Matching powers in a factorization for a three-term power-law potential in three dimensions

(a) A particle in three dimensions has H = −∇² + V with V = r² + 4r − 12/r (ħ²/2m = 1). E₀ is its lowest energy with angular momentum ℓ = 2. Choose the factorization so as to cancel as much of V as possible. Does it give E₀ exactly?
(b) As in (a), with V = 9r²/4 + 6r − 12/r.
(c) As in (a), with V = 9r² + 12r − 12/r.

Bounds are rounded outwards (lower ones down, upper ones up). Percentages come from the rounded numbers as printed.

(a) Writing ψ = r²Yf(r), with Y a spherical harmonic, makes f a radial function in 7 dimensions, with ∇²f = f″ + 6f′/r and weight r⁶.

For real W(r), integrating ‖f′ + Wf‖² by parts gives H = A†A + U, with A = d/dr + W and U = V + div W − W², where div W = W′ + 6W/r (it is enough to treat f that vanish near r = 0). As A†A ≥ 0, E₀ ≥ inf U, and a number lies under U if the difference can be written with no negative term. Take W = ar + b, and cancel the coefficients in U of
  r²: 1 − a² = 0, take a = 1
  r: 4 − 2ab = 4 − 2b = 0, so b = 2

With W = r + 2,
  div W = 7 + 12/r and W² = r² + 4r + 4
  U = 3
is constant. A annihilates χ = exp(−∫W), and χ = e^(−r²/2 − 2r) has finite energy. So E₀ = 3 exactly.

For comparison: take f = φ = r e^(−4r), so that f′/φ = 1/r − 4. Averaging over the normalized φ², ⟨rⁿ⁺¹⟩/⟨rⁿ⟩ = (n + 9)/8, so ⟨1/r²⟩ = 8/7, ⟨1/r⟩ = 1, ⟨r⟩ = 9/8 and ⟨r²⟩ = 45/32. Then
  kinetic = ⟨16 − 8/r + 1/r²⟩ = 16 − 8 + 8/7 = 64/7
  potential = ⟨r² + 4r − 12/r⟩ = 45/32 + 9/2 − 12 = −195/32
and E₀ ≤ 64/7 − 195/32 = 683/224 < 3.0492. That is too high by 0.51% of the kinetic energy (9.68).

(b) Take W = ar + b, and cancel the coefficients in U of
  r²: 9/4 − a² = 0, take a = 3/2
  r: 6 − 2ab = 6 − 3b = 0, so b = 2

With W = 3r/2 + 2,
  div W = 21/2 + 12/r and W² = 9r²/4 + 6r + 4
  U = 13/2
is constant. A annihilates χ = exp(−∫W), and χ = e^(−3r²/4 − 2r) has finite energy. So E₀ = 13/2 exactly.

For comparison: take f = φ = r e^(−9r/2), so that f′/φ = 1/r − 9/2. Averaging over the normalized φ², ⟨rⁿ⁺¹⟩/⟨rⁿ⟩ = (n + 9)/9, so ⟨1/r²⟩ = 81/56, ⟨1/r⟩ = 9/8, ⟨r⟩ = 1 and ⟨r²⟩ = 10/9. Then
  kinetic = ⟨81/4 − 9/r + 1/r²⟩ = 81/4 − 81/8 + 81/56 = 81/7
  potential = ⟨9r²/4 + 6r − 12/r⟩ = 5/2 + 6 − 27/2 = −5
and E₀ ≤ 81/7 − 5 = 46/7 < 6.572. That is too high by 0.59% of the kinetic energy (12.2).

(c) Take W = ar + b, and cancel the coefficients in U of
  r²: 9 − a² = 0, take a = 3
  r: 12 − 2ab = 12 − 6b = 0, so b = 2

With W = 3r + 2,
  div W = 21 + 12/r and W² = 9r² + 12r + 4
  U = 17
is constant. A annihilates χ = exp(−∫W), and χ = e^(−3r²/2 − 2r) has finite energy. So E₀ = 17 exactly.

For comparison: the state f = e^(−a²r²/2) has ⟨rⁿ⁺²⟩/⟨rⁿ⟩ = (n + 7)/(2a²) and ⟨r⟩ = 16/(5√π·a), and kinetic energy 7a²/2. So ⟨H⟩ = 7a²/2 + 63/(2a²) + 192/(5√π·a) − 64a/(5√π), which has a minimum near a = 2.32, and a = 7/3 gives E₀ ≤ 343/18 + 81/14 + 576/(35√π) − 448/(15√π) < 17.276. That is too high by 1.4% of the kinetic energy (19.1).